3 to 21 fermions held together by a power-law potential in two dimensions

N identical fermions move in the two-dimensional continuum at zero total momentum, with H = Σpᵢ²/2m + Σv(rᵢⱼ) over all pairs and v(r) = r⁶. Units are ħ = m = 1. All have the same spin. Bound the bottom E of the spectrum for N = 3, 6, 7 and 21.

Bounds are rounded outwards (lower ones down, upper ones up), with each boson energy in the summary rounded up. Gaps come from the printed numbers.

Pairs. At zero total momentum H is the sum over pairs of ap² + v with a = 2/N (Hall–Post), so an even pair is above that operator's lowest even level, and an odd pair above its lowest odd one. Here every pair is odd.
Stars. H is also half the sum, over each choice of a central particle, of the others moving independently around it in ap² + v with a = 1/(N − 1) (Lévy-Leblond). They must fill its levels by Pauli's rule. Let Fₙ be the sum of the lowest n states; labels such as 1p count the levels within a partial wave. A spin state with n particles then contributes [(N − n)Fₙ + nFₙ₋₁]/2.
Upper bounds come from determinants of oscillator orbitals, the lowest being exp(−r²/2s), filled in the order x, y, xx, xy, …. With Q quanta, their internal kinetic energy is (Q + (N − 1))/2s, and their potential energy is a sum of Talmi integrals Iₖ, the means of v in the densities r²ᵏ exp(−r²/2s). As v is convex in r², any tangent α + λr² lies below it, and that solvable problem bounds E from the same side (envelope theory).

N = 3. At a = 2/3 the even and odd levels are at least 1.925 and 4.646. So E ≥ 3 × 4.646 ≥ 13.93. At a = 1/2 the lowest states are at or above 1.551 (1s) and 3.745 (1p ×2), so E ≥ 1.5 F₂ = 1.5 × 5.296 ≥ 7.94. The determinant has Q = 2 and ⟨H⟩ = 2/s + 3I₁. At s = 0.184, I₀, I₁, … ≈ 0.2990, 1.196, so ⟨H⟩ ≈ 10.87 + 3.59 and E ≤ 14.46. The tangent at r = 0.985 has α ≈ −1.827 and λ ≈ 2.824, so E ≥ 3α + 4√(6λ) ≥ 10.98.

N = 6. At a = 1/3 the even and odd levels are at least 1.144 and 2.763. So E ≥ 15 × 2.763 ≥ 41.44. At a = 1/5 the lowest states are at or above 0.780 (1s), 1.883 (1p ×2) and 3.236 (1d ×2), so E ≥ 3 F₅ = 3 × 11.018 ≥ 33.05. The determinant has Q = 8 and ⟨H⟩ = 6.5/s + 15I₁ − 9I₂ + 9I₃. At s = 0.132, I₀, I₁, … ≈ 0.1104, 0.4416, 1.104, 2.208, so ⟨H⟩ ≈ 49.242 + 16.560 and E ≤ 65.81. The tangent at r = 0.966 has α ≈ −1.625 and λ ≈ 2.612, so E ≥ 15α + 13√(12λ) ≥ 48.40.

N = 7. At a = 2/7 the even and odd levels are at least 1.019 and 2.461. So E ≥ 21 × 2.461 ≥ 51.68. At a = 1/6 the lowest states are at or above 0.680 (1s), 1.642 (1p ×2), 2.822 (1d ×2) and 3.116 (2s), so E ≥ 3.5 F₆ = 3.5 × 12.724 ≥ 44.53. The determinant has Q = 11 and ⟨H⟩ = 8.5/s + (173/8)I₁ − (39/2)I₂ + (207/8)I₃ − (53/4)I₄ + (25/4)I₅. At s = 0.119, I₀, I₁, … ≈ 0.0808876, 0.323551, 0.808876, 1.61775, 2.83107, 4.52971, so ⟨H⟩ ≈ 71.429 + 23.882 and E ≤ 95.32. The tangent at r = 0.968 has α ≈ −1.645 and λ ≈ 2.634, so E ≥ 21α + 17√(14λ) ≥ 68.68.

N = 21. At a = 2/21 the even and odd levels are at least 0.447 and 1.079. So E ≥ 210 × 1.079 ≥ 226.5. At a = 1/20 the lowest states are at or above 0.275 (1s), 0.665 (1p ×2), 1.144 (1d ×2), 1.263 (2s), 1.697 (1f ×2), 1.907 (2p ×2), 2.315 (1g ×2), 2.602 (2d ×2), 2.692 (3s), 2.994 (1h ×2), 3.347 (2f ×2) and 3.513 (3p ×2), so E ≥ 10.5 F₂₀ = 10.5 × 41.085 ≥ 431.3. The determinant has Q = 70 and ⟨H⟩ ≈ 45/s + (5.8565×10⁵) s³. At s = 0.0711, ⟨H⟩ ≈ 632.91 + 210.50 and E ≤ 843.5. The tangent at r = 0.946 has α ≈ −1.4334 and λ ≈ 2.4026, so E ≥ 210α + 90√(42λ) ≥ 603.0.

Summary. The first bound puts every pair in the even level. The gap is between the best lower bound and the upper one, relative to the trial state's kinetic energy.
N | no Pauli rule | parity | stars | envelope | upper bound | gap
3 | 5.77 | 13.93 | 7.94 | 10.98 | 14.46 | 4.9% (parity)
6 | 17.16 | 41.44 | 33.05 | 48.40 | 65.81 | 35% (envelope)
7 | 21.39 | 51.68 | 44.53 | 68.68 | 95.32 | 37% (envelope)
21 | 93.8 | 226.5 | 431.3 | 603.0 | 843.5 | 38% (envelope)
Subtracting the energy of a Gaussian state of as many bosons proves that antisymmetry costs at least 13.93 − 6.08 = 7.85 for N = 3, 48.40 − 18.08 = 30.32 for N = 6, 68.68 − 22.54 = 46.14 for N = 7 and 603.0 − 98.9 = 504.1 for N = 21.